Envelope bounds from Coulomb and oscillator tangents

(a) A particle in four dimensions has H = −∇² + V with V = r/2 + 2√(r² + 1) (ħ²/2m = 1). E(n, ℓ) is the level with n radial nodes and angular momentum ℓ. Enclose E(0, 8), E(1, 0) and E(2, 1).
(b) As in (a), with V = 4r + 2√(r² + 1).
(c) As in (a), with V = 8r + 2√(r² + 1).

Bounds are rounded outwards (lower ones down, upper ones up). Percentage gaps come from the rounded numbers as printed.

(a) Here V′ = 1/2 + 2r/√(r² + 1), and
  (r²V′)′ = r + 2r²(2r² + 3)/(r² + 1)^(3/2) ≥ 0
  (V′/r)′ = −1/(2r²) − 2r/(r² + 1)^(3/2) ≤ 0
So V is convex in −1/r and concave in r². It lies above each tangent A − Z/r, with levels A − Z²/(2n + 2ℓ + 3)², and below each tangent B + ω²r², with levels B + ω(4n + 2ℓ + 4).

E(0, 8). The best Coulomb contact solves r³V′ = 361/2, near r = 4.19. At r = 17/4, Z = r²V′ = 289/32 + 4913√305/2440 and A = V + rV′ = 17/4 + 297√305/305, so E ≥ 17/4 + 297√305/305 − (289/608 + 4913√305/46360)² > 15.84. For the oscillator r³V′ = 200 near 4.34. At r = 9/2, ω² = V′/(2r) = 1/18 + 2√85/85 and B = V − rV′/2 = 9/8 + 89√85/170, so E ≤ 9/8 + 89√85/170 + 20√(1/18 + 2√85/85) < 16.40.

E(1, 0). The best Coulomb contact solves r³V′ = 25/2, near r = 1.77. At r = 5/3, Z = r²V′ = 25/18 + 125√34/153 and A = V + rV′ = 5/3 + 59√34/51, so E ≥ 5/3 + 59√34/51 − (5/18 + 25√34/153)² > 6.89. For the oscillator r³V′ = 32 near 2.39. At r = 5/2, ω² = V′/(2r) = 1/10 + 2√29/29 and B = V − rV′/2 = 5/8 + 33√29/58, so E ≤ 5/8 + 33√29/58 + 8√(1/10 + 2√29/29) < 9.19.

E(2, 1). The best Coulomb contact solves r³V′ = 81/2, near r = 2.58. At r = 5/2, Z = r²V′ = 25/8 + 125√29/58 and A = V + rV′ = 5/2 + 54√29/29, so E ≥ 5/2 + 54√29/29 − (25/72 + 125√29/522)² > 9.84. For the oscillator r³V′ = 98 near 3.43. At r = 7/2, ω² = V′/(2r) = 1/14 + 2√53/53 and B = V − rV′/2 = 7/8 + 57√53/106, so E ≤ 7/8 + 57√53/106 + 14√(1/14 + 2√53/53) < 13.03.

The bounds, and their gap as a share of the state's kinetic energy, are
level | lower | upper | numerical (uncertified) | kinetic energy (uncertified) | gap
E(0, 8) | 15.84 | 16.40 | 16.252 | 5.26 | 11%
E(1, 0) | 6.89 | 9.19 | 8.800 | 2.63 | 87%
E(2, 1) | 9.84 | 13.03 | 12.434 | 3.91 | 82%

(b) Here V′ = 4 + 2r/√(r² + 1), and
  (r²V′)′ = 8r + 2r²(2r² + 3)/(r² + 1)^(3/2) ≥ 0
  (V′/r)′ = −4/r² − 2r/(r² + 1)^(3/2) ≤ 0
So V is convex in −1/r and concave in r².

E(0, 8). The best Coulomb contact solves r³V′ = 361/2, near r = 3.13. At r = 16/5, Z = r²V′ = 1024/25 + 8192√281/7025 and A = V + rV′ = 128/5 + 1074√281/1405, so E ≥ 128/5 + 1074√281/1405 − (1024/475 + 8192√281/133475)² > 28.27. For the oscillator r³V′ = 200 near 3.23. At r = 10/3, ω² = V′/(2r) = 3/5 + 3√109/109 and B = V − rV′/2 = 20/3 + 118√109/327, so E ≤ 20/3 + 118√109/327 + 20√(3/5 + 3√109/109) < 29.28.

E(1, 0). The best Coulomb contact solves r³V′ = 25/2, near r = 1.31. At r = 4/3, Z = r²V′ = 448/45 and A = V + rV′ = 242/15, so E ≥ 242/15 − (448/225)² > 12.16. For the oscillator r³V′ = 32 near 1.77. At r = 5/3, ω² = V′/(2r) = 6/5 + 3√34/34 and B = V − rV′/2 = 10/3 + 43√34/102, so E ≤ 10/3 + 43√34/102 + 8√(6/5 + 3√34/34) < 16.27.

E(2, 1). The best Coulomb contact solves r³V′ = 81/2, near r = 1.91. At r = 2, Z = r²V′ = 16 + 16√5/5 and A = V + rV′ = 16 + 18√5/5, so E ≥ 16 + 18√5/5 − (16/9 + 16√5/45)² > 17.43. For the oscillator r³V′ = 98 near 2.56. At r = 5/2, ω² = V′/(2r) = 4/5 + 2√29/29 and B = V − rV′/2 = 5 + 33√29/58, so E ≤ 5 + 33√29/58 + 14√(4/5 + 2√29/29) < 23.22.

The bounds, and their gap as a share of the state's kinetic energy, are
level | lower | upper | numerical (uncertified) | kinetic energy (uncertified) | gap
E(0, 8) | 28.27 | 29.28 | 29.022 | 9.47 | 11%
E(1, 0) | 12.16 | 16.27 | 15.487 | 4.79 | 86%
E(2, 1) | 17.43 | 23.22 | 22.089 | 7.07 | 82%

(c) Here V′ = 8 + 2r/√(r² + 1), and
  (r²V′)′ = 16r + 2r²(2r² + 3)/(r² + 1)^(3/2) ≥ 0
  (V′/r)′ = −8/r² − 2r/(r² + 1)^(3/2) ≤ 0
So V is convex in −1/r and concave in r².

E(0, 8). The best Coulomb contact solves r³V′ = 361/2, near r = 2.63. At r = 8/3, Z = r²V′ = 512/9 + 1024√73/657 and A = V + rV′ = 128/3 + 274√73/219, so E ≥ 128/3 + 274√73/219 − (512/171 + 1024√73/12483)² > 39.70. For the oscillator r³V′ = 200 near 2.73. At r = 8/3, ω² = V′/(2r) = 3/2 + 3√73/73 and B = V − rV′/2 = 32/3 + 82√73/219, so E ≤ 32/3 + 82√73/219 + 20√(3/2 + 3√73/73) < 41.08.

E(1, 0). The best Coulomb contact solves r³V′ = 25/2, near r = 1.10. At r = 1, Z = r²V′ = 8 + √2 and A = V + rV′ = 16 + 3√2, so E ≥ 16 + 3√2 − (8/5 + √2/5)² > 16.69. For the oscillator r³V′ = 32 near 1.49. At r = 3/2, ω² = V′/(2r) = 8/3 + 2√13/13 and B = V − rV′/2 = 6 + 17√13/26, so E ≤ 6 + 17√13/26 + 8√(8/3 + 2√13/13) < 22.72.

E(2, 1). The best Coulomb contact solves r³V′ = 81/2, near r = 1.61. At r = 3/2, Z = r²V′ = 18 + 27√13/26 and A = V + rV′ = 24 + 22√13/13, so E ≥ 24 + 22√13/13 − (2 + 3√13/26)² > 24.26. For the oscillator r³V′ = 98 near 2.15. At r = 2, ω² = V′/(2r) = 2 + √5/5 and B = V − rV′/2 = 8 + 6√5/5, so E ≤ 8 + 6√5/5 + 14√(2 + √5/5) < 32.59.

The bounds, and their gap as a share of the state's kinetic energy, are
level | lower | upper | numerical (uncertified) | kinetic energy (uncertified) | gap
E(0, 8) | 39.70 | 41.08 | 40.724 | 13.3 | 10%
E(1, 0) | 16.69 | 22.72 | 21.587 | 6.79 | 89%
E(2, 1) | 24.26 | 32.59 | 30.921 | 9.98 | 83%